Density-matrix bounds for BrCC as C1–C2–Br bends, (5e, 5o)

The model geometry is Cs, with these bond lengths in Å: C1–C2 1.27; C2–Br 1.77. Angle: Br–C2–C1 162°. From there the angle C1–C2–Br is set to θ = 90°, 105°, 120°, 135°, 150°, 165° and 180°. At each point H is the Coulomb Hamiltonian of 5 electrons in the 5 natural orbitals of a ²A′ CASSCF/cc-pVDZ solution, with 21 inner orbitals (16 a′, 5 a″) kept full. This finite model is defined by its integrals in double precision, and its lower bounds say nothing about the continuum.

Orbitals at 165° (Cs labels; main atomic weights):
1 (a″): π(C1–C2); C1 2p 50%, C2 2p 49%
2 (a′): in-plane π(C1–C2); C1 2p 47%, C2 2p 43%
3 (a′): on C1; C1 2p 59%, C1 2s 35%
4 (a′): in-plane π*(C1–C2); C1 2p 49%, C2 2p 43%
5 (a″): π*(C1–C2); C1 2p 51%, C2 2p 47%

E(θ) is H's lowest doublet eigenvalue, in millihartree (mEh) from −2647.916 hartree. The correlation energy will mean its depth below Φ, the high-spin determinant of these orbitals with most weight in that state. How do the lower bounds hold up along this path, and what do they prove about its shape?

Energy bounds are rounded outwards (lower ones down, upper ones up). The gaps and percentages that follow come from the printed numbers.

⟨H⟩ is linear in the one- and two-electron density matrices (the moments), so its minimum under conditions that every state obeys is a lower bound, here certified in interval arithmetic. The minimizing moments are called the optimum. With annihilators a, occupations n = a†a and their total N, ⟨B†B⟩ ≥ 0 for any linear combination B of monomials aa (D), a†a† (Q) or a†a (G). For aaa (T1) or a†aa (T2), the three-electron terms cancel in ⟨B†B + BB†⟩ ≥ 0. With S_z = S = 1/2, the sum rules are ⟨X(N↑ − 3)⟩ = ⟨X(N↓ − 2)⟩ = ⟨XS₊⟩ = 0 for X = 1 or a†a.

Full CI gives the trial state Ψ (²A′), which is numerically exact, so the gaps below are the lower bounds' own slack.
θ | natural occupations | weight of Φ | correlation energy | E ≤
90° | 1.92 1.91 1.01 0.09 0.06 | 0.90 | 67.4 | −12.973
105° | 1.91 1.85 1.02 0.12 0.09 | 0.87 | 101 | −47.475
120° | 1.91 1.85 1.02 0.13 0.10 | 0.87 | 104 | −73.361
135° | 1.91 1.86 1.02 0.12 0.10 | 0.88 | 101 | −87.740
150° | 1.91 1.88 1.01 0.11 0.10 | 0.89 | 96.0 | −92.966
165° | 1.91 1.89 1.01 0.10 0.10 | 0.89 | 92.1 | −92.145
180° | 1.90 1.90 1.00 0.10 0.10 | 0.89 | 90.2 | −90.066

Lower bounds, with each gap as a share of the correlation energy:
θ | DQ | DQG | DQG+T1 | DQG+T1+T2
90° | −220 (307%) | −20.85 (12%) | −14.327 (2.0%) | −13.185 (0.31%)
105° | −291 (241%) | −57.02 (9.5%) | −49.85 (2.4%) | −48.078 (0.60%)
120° | −320 (237%) | −81.73 (8.0%) | −75.79 (2.3%) | −74.115 (0.73%)
135° | −330 (240%) | −95.39 (7.6%) | −90.15 (2.4%) | −88.517 (0.77%)
150° | −329 (246%) | −100.16 (7.5%) | −95.36 (2.5%) | −93.742 (0.81%)
165° | −323 (251%) | −98.88 (7.3%) | −94.51 (2.6%) | −92.916 (0.84%)
180° | −318 (253%) | −95.89 (6.5%) | −92.27 (2.4%) | −90.829 (0.85%)
mean seconds | 0.03 | 0.07 | 0.1 | 0.6

Next is the DQG optimum, uncertified. An eigenvalue is the least value of a condition's mean square over B with coefficients of norm 1 (– if above −10⁻⁵).
θ | DQG gap | largest difference from Ψ's occupations | T1 eigenvalue | T2 eigenvalue | gap closed by T1
90° | 7.877 | 0.032 | −0.017 | −0.024 | 83%
105° | 9.545 | 0.042 | −0.021 | −0.031 | 75%
120° | 8.369 | 0.034 | −0.020 | −0.032 | 71%
135° | 7.65 | 0.031 | −0.020 | −0.030 | 68%
150° | 7.194 | 0.029 | −0.018 | −0.027 | 67%
165° | 6.735 | 0.030 | −0.016 | −0.023 | 65%
180° | 5.824 | 0.044 | −0.014 | −0.016 | 62%

At 90°, Ψ has the leading weights |22100⟩ 0.905, |20120⟩ 0.026, |12101⟩ 0.021 (digits are occupations of that point's natural orbitals, in order). The DQG optimum violates T1, for example on orbitals 2 [π(C1–C2)] and 4 [π*(C1–C2)]. For B = a₄↑a₂↓a₂↑ (braces are anticommutators), {B†, B} = n₂↑n₂↓n₄↑ + (1−n₂↑)(1−n₂↓)(1−n₄↑) = 1 − n₂↑ − n₂↓ − n₄↑ + n₂↑n₂↓ + n₂↑n₄↑ + n₂↓n₄↑ has the mean 0.004 in Ψ, but −0.008 in that optimum. Alone, this inequality, the better of two tried, gives E ≥ −20.59, closing 3.3% of the gap.

At 105°, where the DQG gap is largest in mEh, Ψ has the leading weights |22100⟩ 0.870, |20120⟩ 0.025, |21110⟩ 0.023. The DQG optimum violates T1, for example on orbitals 1 [π(C1–C2)], 2 [nonbonding] and 5 [π*(C1–C2)]. For B = a₅↑a₂↓a₁↓, {B†, B} = n₁↓n₂↓n₅↑ + (1−n₁↓)(1−n₂↓)(1−n₅↑) = 1 − n₁↓ − n₂↓ − n₅↑ + n₁↓n₂↓ + n₁↓n₅↑ + n₂↓n₅↑ has the mean 0.003 in Ψ, but −0.010 in that optimum. Alone, this inequality gives E ≥ −56.87, closing 1.6% of the gap.

That optimum also violates T2, for example on orbitals 1 [π(C1–C2)], 2 [nonbonding], 3 [mixed], 4 [in-plane π*(C1–C2)] and 5 [π*(C1–C2)]. Take B₁ = a†₅↓a₃↑a₂↑ and B₂ = a†₁↓a₄↑a₂↑.
rounded mean of | Ψ | DQG
{B₁†, B₁} = n₂↑n₃↑(1−n₅↓) + (1−n₂↑)(1−n₃↑)n₅↓ = n₅↓ + n₂↑n₃↑ − n₂↑n₅↓ − n₃↑n₅↓ | 0.890 | 0.893
{B₂†, B₂} = (1−n₁↓)n₂↑n₄↑ + n₁↓(1−n₂↑)(1−n₄↑) | 0.009 | −0.001
{B₁†, B₂} = [n₂↑ + (1−n₂↑)]a†₁↓a†₃↑a₅↓a₄↑ = a†₁↓a†₃↑a₅↓a₄↑ | 0.056 | 0.072
The last column's −0.001 for B₂ is already impossible, and the cross term makes it worse. For B = B₁ − 8B₂, ⟨B†B + BB†⟩ = 0.893 − 64×0.001 − 16×0.072 = −0.323, against 0.570 in Ψ. Alone, this 2×2 block gives E ≥ −56.92, closing 1.0% of the gap.

At 165°, Ψ has the leading weights |22100⟩ 0.891, |20120⟩ 0.025, |11111⟩ 0.023. The DQG optimum violates T1, for example on orbitals 1 [π(C1–C2)] and 5 [π*(C1–C2)]. For B = a₅↑a₁↓a₁↑, {B†, B} = n₁↑n₁↓n₅↑ + (1−n₁↑)(1−n₁↓)(1−n₅↑) = 1 − n₁↑ − n₁↓ − n₅↑ + n₁↑n₁↓ + n₁↑n₅↑ + n₁↓n₅↑ has the mean 0.002 in Ψ, but −0.004 in that optimum. Alone, this inequality gives E ≥ −98.82, closing 0.9% of the gap.

That optimum also violates T2, for example on orbitals 1 [π(C1–C2)], 2 [in-plane π(C1–C2)], 4 [in-plane π*(C1–C2)] and 5 [π*(C1–C2)]. Take B₁ = a†₂↑a₁↓a₁↑ and B₂ = a†₄↑a₅↑a₁↓.
rounded mean of | Ψ | DQG
{B₁†, B₁} = n₁↑n₁↓(1−n₂↑) + (1−n₁↑)(1−n₁↓)n₂↑ = n₂↑ + n₁↑n₁↓ − n₁↑n₂↑ − n₁↓n₂↑ | 0.056 | 0.058
{B₂†, B₂} = n₁↓(1−n₄↑)n₅↑ + (1−n₁↓)n₄↑(1−n₅↑) | 0.023 | 0.019
{B₁†, B₂} = −[n₁↓ + (1−n₁↓)]a†₁↑a†₄↑a₅↑a₂↑ = −a†₁↑a†₄↑a₅↑a₂↑ | −0.033 | −0.039
In the last column the cross term's size exceeds the Cauchy–Schwarz limit √(0.058×0.019) = 0.033. For B = B₁ + 2B₂, ⟨B†B + BB†⟩ = 0.058 + 4×0.019 − 4×0.039 = −0.022, against 0.016 in Ψ. Alone, this 2×2 block gives E ≥ −98.83, closing 0.7% of the gap.

One point's lower bound and another's upper bound enclose E(180°) − E(150°), which the trial energies put at 2.9.
conditions | at least | at most | width over that
DQG | −95.89 − (−92.966) = −2.924 | −90.066 − (−100.16) = 10.094 | 449%
DQG+T1 | −92.27 − (−92.966) = 0.696 | −90.066 − (−95.36) = 5.294 | 159%
DQG+T1+T2 | −90.829 − (−92.966) = 2.137 | −90.066 − (−93.742) = 3.676 | 53%
DQG+T1+T2 proves that 150° is the lowest of these points in this orbital space, whereas DQG+T1 cannot rule out 165°.